Power iteration with two-sided bounds for the quantum Blume–Capel model on a triangle

The bonds ⟨ij⟩ are 1–2, 1–3, 2–3. For spins 1, H = Σ J SᵢᶻSⱼᶻ + Σ D (Sᵢᶻ)² − Σ h Sᵢˣ. Enclose the lowest eigenvalue E₀ for
  (a) J = 2; D = −1; h = 2
  (b) J = 2; D = 3; h = 4
  (c) J = 2; D = −1; h = 4

Bounds are rounded outwards (lower ones down, upper ones up). Percentages come from the rounded numbers as printed.

(a) To avoid roots, write each coefficient as ψ times √2 for every site with Sᶻ = 0. No off-diagonal element is positive, so by Perron–Frobenius some ground state is nonnegative and has every symmetry. Up to the site permutations (1 2 3) and (1 2), and flipping all spins, the amplitudes (with their weights) are ψ₁ on ↑↑↑ (2), ψ₂ on ↑↑0 (12), ψ₃ on ↑↑↓ (6), ψ₄ on ↑00 (24), ψ₅ on ↑0↓ (12), ψ₆ on 000 (8). The weight w counts the configurations that share an amplitude, times 2 for each site with Sᶻ = 0. H is symmetric for the squared norm Σ wψ², and ⟨H⟩ = Σ wψ(Hψ)/Σ wψ². On the amplitudes, H acts as
  (Hψ)₁ = 3ψ₁ − 6ψ₂
  (Hψ)₂ = −ψ₁ − ψ₃ − 4ψ₄
  (Hψ)₃ = −2ψ₂ − 5ψ₃ − 4ψ₅
  (Hψ)₄ = −2ψ₂ − ψ₄ − 2ψ₅ − 2ψ₆
  (Hψ)₅ = −2ψ₃ − 4ψ₄ − 4ψ₅
  (Hψ)₆ = −6ψ₄

For any positive ψ, E₀ lies between the least and the greatest ratio Hψ/ψ (Collatz–Wielandt), taken entry by entry. A well-chosen constant minus H amplifies the ground state. Apply −H repeatedly, removing common factors. Each row gives valid bounds, rounded outwards, with the first entry that sets each, and the best are kept:
ψ | Hψ | least ratio | greatest ratio
(1, 1, 1, 1, 1, 1) | (−3, −6, −11, −7, −10, −6) | −11.0000 (ψ₃) | −3.0000 (ψ₁)
(3, 6, 11, 7, 10, 6) | (−27, −42, −107, −51, −90, −42) | −9.7273 (ψ₃) | −7.0000 (ψ₂)
(27, 42, 107, 51, 90, 42) | (−171, −338, −979, −399, −778, −306) | −9.1496 (ψ₃) | −6.3333 (ψ₁)
(171, 338, 979, 399, 778, 306) | (−1515, −2746, −8683, −3243, −6666, −2394) | −8.8693 (ψ₃) | −7.8235 (ψ₆)
The last ψ has ⟨H⟩ = −161809104/19013376 ≤ −8.5102.

Hence −8.8693 ≤ E₀ ≤ −8.5102, a gap of 10% of the trial energy's depth below the best unsymmetrized configuration (at −5). Numerically (uncertified) E₀ ≈ −8.5349, so the lower bound has 93% of the slack.

(b) Now
  (Hψ)₁ = 15ψ₁ − 12ψ₂
  (Hψ)₂ = −2ψ₁ + 8ψ₂ − 2ψ₃ − 8ψ₄
  (Hψ)₃ = −4ψ₂ + 7ψ₃ − 8ψ₅
  (Hψ)₄ = −4ψ₂ + 3ψ₄ − 4ψ₅ − 4ψ₆
  (Hψ)₅ = −4ψ₃ − 8ψ₄ + 4ψ₅
  (Hψ)₆ = −12ψ₄

Apply 10 − H repeatedly:
ψ | Hψ | least ratio | greatest ratio
(1, 1, 1, 1, 1, 1) | (3, −4, −5, −9, −8, −12) | −12.0000 (ψ₆) | 3.0000 (ψ₁)
(7, 14, 15, 19, 18, 22) | (−63, −84, −95, −159, −140, −228) | −10.3637 (ψ₆) | −6.0000 (ψ₂)
(133, 224, 245, 349, 320, 448) | (−693, −1756, −1741, −2921, −2492, −4188) | −9.3483 (ψ₆) | −5.2105 (ψ₁)
The last ψ has ⟨H⟩ = −56509104/6755296 ≤ −8.3651.

Hence −9.3483 ≤ E₀ ≤ −8.3651, a gap of 12% of the trial energy's depth below the best unsymmetrized configuration (at 0). Numerically E₀ ≈ −8.4185, so the lower bound has 95% of the slack.

(c) Now
  (Hψ)₁ = 3ψ₁ − 12ψ₂
  (Hψ)₂ = −2ψ₁ − 2ψ₃ − 8ψ₄
  (Hψ)₃ = −4ψ₂ − 5ψ₃ − 8ψ₅
  (Hψ)₄ = −4ψ₂ − ψ₄ − 4ψ₅ − 4ψ₆
  (Hψ)₅ = −4ψ₃ − 8ψ₄ − 4ψ₅
  (Hψ)₆ = −12ψ₄

Apply −1 − H repeatedly:
ψ | Hψ | least ratio | greatest ratio
(1, 1, 1, 1, 1, 1) | (−9, −12, −17, −13, −16, −12) | −17.0000 (ψ₃) | −9.0000 (ψ₁)
(8, 11, 16, 12, 15, 11) | (−108, −144, −244, −160, −220, −144) | −15.2500 (ψ₃) | −13.0909 (ψ₂)
(100, 133, 228, 148, 205, 133) | (−1296, −1840, −3312, −2032, −2916, −1776) | −14.5264 (ψ₃) | −12.9600 (ψ₁)
The last ψ has ⟨H⟩ = −24007344/1715680 ≤ −13.9929.

Hence −14.5264 ≤ E₀ ≤ −13.9929, a gap of 5.9% of the trial energy's depth below the best unsymmetrized configuration (at −5). Numerically E₀ ≈ −14.0116, so the lower bound has 96% of the slack.